Closed-walk bounds for the Γ-matrix Kitaev model on a bond-depleted simple cubic lattice, K = (3, 1, 3, 1)

Spins 3/2, each with five anticommuting Hermitian matrices Γ that square to 1, sit on an infinite simple cubic lattice with 2/9 of its bonds removed. Its 3D cell has six sites (A1 to A4, B1, B2), and B2(1,0,0) is B2 shifted by (1,0,0) cells. Each cell's 14 bonds form four symmetry classes:
class 1, K₁ = 3: A1–B2(1,0,0), A2–B1, A3–B2, A4–B1(−1,0,0) (making three-site paths)
class 2, K₂ = 1: A1–A4(0,1,1), A2–A3(1,0,1) (making dimers)
class 3, K₃ = 3: A1–B2, A2–B1(1,0,0), A3–B2(−1,0,0), A4–B1 (making three-site paths)
class 4, K₄ = 1: A1–A2, A1–A2(0,1,0), A3–A4, A3–A4(0,1,0) (making chains)
A site uses a different Γ for each of its bonds in H = Σ K ΓᵢΓⱼ. Bound the ground-state energy per site, e, without assuming a flux sector.

Bounds are rounded outwards (lower ones down, upper ones up). Gaps come from the printed bounds.

Kitaev's mapping turns H into free Majorana fermions with conserved bond signs uᵢⱼ = −uⱼᵢ = ±1. For the best signs, e = −⟨|ε|⟩/2, averaged over the eigenvalues ε of Mᵢⱼ = iKuᵢⱼ. Row sums show |ε| ≤ 12. The moments μₙ = ⟨εⁿ⟩ count closed walks, and odd loops cancel against their reverses. Let w₁ be the mean product of iu around these loops, from −1 (π flux) to 1:
w₁: A1–B2–A3(1,0,0)–B2(1,0,0), two squares a cell
With ΣK² = 21 at A1 and 36 at B1,
  μ₂ = 26
  μ₄ = 1234 + 216w₁
  μ₆ = 67234 + 25272w₁ + 3064v
where −1 ≤ v ≤ 1 averages the 28 further loops a cell that 6 steps can trace.

Cauchy–Schwarz gives e ≥ −√μ₂/2 ≥ −2.5496. An even polynomial that touches t = |ε| from above at 3 and 7 uses more:
  53361 + 9223t² − 137t⁴ + t⁶ − 42000t = (t − 3)²(t − 7)²(121 + 20t + t²) ≥ 0.
Averaging gives 42000⟨|ε|⟩ ≤ 191335 − 4320w₁ + 3064v, which is at most 198719, at w₁ = −1 and v = 1. So e ≥ −198719/84000 > −2.3658.

For a trial sector, take u = 1 along each bond as listed, but −1 on A3–B2, A1–A4(0,1,1), A4–B1, A2(0,0,1)–B1(0,0,1) and A1(0,0,1)–B2(0,0,1), repeated by (1,0,0), (1,−1,−2) and (0,1,0). Then w₁ = −1, and this sector has μ₄ = 1018 and μ₆ = 43730. Hölder's inequality gives e ≤ −√(μ₂³/μ₄)/2 ≤ −2.0775, and polynomials under |ε| of degree 8 and 32 give −2.1755 and −2.2805. An uncertified band sum is −2.2845.

Any even polynomial above |ε| on [0, 12] bounds e from below once every loop is given its worst flux. A linear program picks one of each degree, and Sturm's theorem checks it. The last two columns describe the uncertified optimum, and like the gap they use the loop relations.
degree | loop types | e ≥ | with loop relations | relative gap to −2.2805 | touches at t | w₁
2 | 0 | −2.5496 | −2.5496 | 12% | 5.1 | –
4 | 1 | −2.4895 | −2.4895 | 9.2% | 4.8, 12.0 | −1
6 | 9 | −2.3643 | −2.3436 | 2.8% | 2.6, 6.7 | −0.97
8 | 27 | −2.3643 | −2.3331 | 2.3% | 2.4, 6.5, 12.0 | −1
10 | 166 | −2.3566 | −2.3003 | 0.87% | 1.8, 5.9, 7.6 | −0.96
The 3652 loop relations at degree 10 are among the linear inequalities that follow when two loops' signs fix that of a third.

The best lower bound is the table's entry for degree 10 with loop relations, from a separate polynomial that isn't printed. So −2.3003 ≤ e ≤ −2.2805. At degree 10 with the loop relations, w₁ ≥ −0.56 would force e ≥ −2.2804, so over 78% of those squares have π flux.